Casimir bounds for V₅ as a cubane with a dangling site

All 5 sites are V⁴⁺ (s = 1/2). H = Σ J Sᵢ·Sⱼ over 7 bonds (model values, cm⁻¹):
J = 40 on 1–2, 1–3, 2–3
J = 20 on 1–4, 2–4, 3–4, 4–5
Bound E₀, the lowest of its 32 energies, by splitting H into solvable pieces.

Bounds are rounded outwards (lower ones down, upper ones up). Gaps come from the printed bounds.

If H is a sum of pieces, E₀ is at least the sum of their lowest eigenvalues. S(A) sums the spins on the sites A, so S(A)² = Σ s(s+1) + 2Σ Sᵢ·Sⱼ. Two such spins of sizes a and b, coupled to c (written a ⊗ b → c), have S(A)·S(B) = [c(c+1) − a(a+1) − b(b+1)]/2. Images are under the 6 symmetries generated by (2 3) and (1 2).

Minimizing each bond, E₀ ≥ −3×40×(1/2)×(1/2 + 1) − 4×20×(1/2)×(1/2 + 1) = −150. That would need S₄·S(1,2,3,5) = −4×0.75 = −3, below its minimum −1.5.

A star is a site with some of its neighbours. A linear program shares the couplings among stars:
  20 S₁·S(2,3,4) ≥ −20×(1/2)×(3/2 + 1) = −25; likewise S₂·S(1,3,4) and S₃·S(1,2,4)
  20 S₄·S₅ ≥ −20×(1/2)×(1/2 + 1) = −15
Pairs in several pieces get their full J: 2×20 = 40 on 1–2 (and pairs equivalent by symmetry). So E₀ ≥ −3×25 − 15 = −90. No weights do better: ⟨Sᵢ·Sⱼ⟩ = −0.5 on 1–2, 1–3, 2–3; −0.25 on 1–4, 2–4, 3–4; −0.75 on 4–5 obeys all such inequalities at this energy. But it makes S(1,2,3)² = 2.25 + 2×(−3×0.5) = −0.75, below its minimum 0.75.

Adding triangles and tetrahedra:
  20 S₄·S(1,2,3,5) ≥ −20×(1/2)×(2 + 1) = −30
  20 S(1,2,3)² ≥ 20×(1/2)×(3/2) = 15
Subtract the squares' s(s+1) terms, 60×0.75 = 45. So E₀ ≥ −30 + 15 − 45 = −60. Bicliques such as S(1,2)·S(3,4) gain nothing.

S(A)², S(B)² and S(A)·S(B) commute, so mixed pieces are solvable too, bonded or not:
  20 S₄·S(1,2,3,5) + 3 S(1,2,3,5)² is least at 1/2 ⊗ 1 → 1/2: 20×(−1) + 3×2 = −14
  −6 S₅·S(1,2,3) + 17 S(1,2,3)² is least at 1/2 ⊗ 1/2 → 1: −6×0.25 + 17×0.75 = 11.25
Pairs in several pieces get their full J: 34 + 6 = 40 on 1–2; 6 − 6 = 0 on 1–5. Subtract the squares' s(s+1) terms, 63×0.75 = 47.25. So E₀ ≥ −14 + 11.25 − 47.25 = −50.

Any state's mean energy bounds E₀ from above. A collinear state with 2, 4 down frustrates 1–3, 2–4 and gives −2×10 − 3×5 + 5 + 10 = −20. In a coupled state Sᵢ acts as gᵢS(A) (projection theorem), with g = 1 at first. Joining A to B adds the energy K times the product S(A)·S(B), where K = Σ J gᵢgⱼ over the bonds between them:
  Align S(3,5) to 1: g = 1/2.
  S₁ with S₂, 1/2 ⊗ 1/2 → 0: product (0 − 0.75 − 0.75)/2 = −0.75, K = 40, energy −30.
  S(3,5) with S₄, 1 ⊗ 1/2 → 1/2: product (0.75 − 2 − 0.75)/2 = −1, K = 2×20×(1/2) = 20, energy −20.
So E₀ ≤ −30 − 20 = −50, with S = 1/2 carried by S(3,4,5).

method | certified E₀ | relative gap to −50.000
7 bonds | ≥ −150.000 | 200%
+ 23 stars | ≥ −90.000 | 80%
+ 5 triangles and tetrahedra | ≥ −60.000 | 20%
+ 3 bicliques | ≥ −60.000 | 20%
2 pieces as above | ≥ −50.000 | 0
SDP, ⟨O†O⟩ ≥ 0 for O linear in the spins (4 moments, <0.1 s) | ≥ −63.751 | 28%
SDP, O quadratic (8 moments, <0.1 s) | ≥ −50.0001 | <0.001%
collinear | ≤ −20.000 | 60%
coupled | ≤ −50.000 | 0

The bounds meet: E₀ = −50 cm⁻¹ exactly, and the coupled state minimizes every piece of the last split at once.